Slicing a valley into transverse oscillators

A particle in two dimensions has H = −∇² + V with V = (4x² + 1/2)²y² (ħ²/2m = 1). E₀ is its lowest energy. Bound E₀ from below by solving for y at fixed x, and from above by a trial state.

At fixed x the y oscillator has energy at least 4x² + 1/2. So E₀ is at least the lowest level of a particle on the line, for which now V = 4x² + 1/2. That confines, though the valley's floor is flat. Its ground state is even, so work on x > 0. For real W(x), integrating ‖ψ′ + Wψ‖² by parts gives H = A†A + U, with A = d/dx + W and U = V + W′ − W² (W(0) = 0 leaves no boundary term). As A†A ≥ 0, E₀ ≥ inf U, and a number lies under U if the difference can be written with no negative term.

With W = ax, U = (4 − a²)x² + a + 1/2, and inf U is largest near a = 2.00. For W = 2x,
  W′ = 2 and W² = 4x²
  U = 5/2
so E₀ ≥ 5/2 = 2.5.

Upper bound, in the plane. Under ψ², let x and y be independent Gaussians with variances α and β, and means 0. The Gaussian has ⟨H⟩ = 1/(4α) + 1/(4β) + β(48α² + 4α + 1/4), and α = 1/6 and β = 1/3 give E₀ ≤ 3/2 + 3/4 + 3/4 = 3.

So 2.50 ≤ E₀ ≤ 3.00, a gap of 18% of the zero-point energy. Numerically (uncertified) E₀ ≈ 2.712. On the same scale the lower bound misses it by 7.8%, and the upper by 11%. The problem on the line has its level near 2.500, so slicing causes 100% of the best lower bound's miss.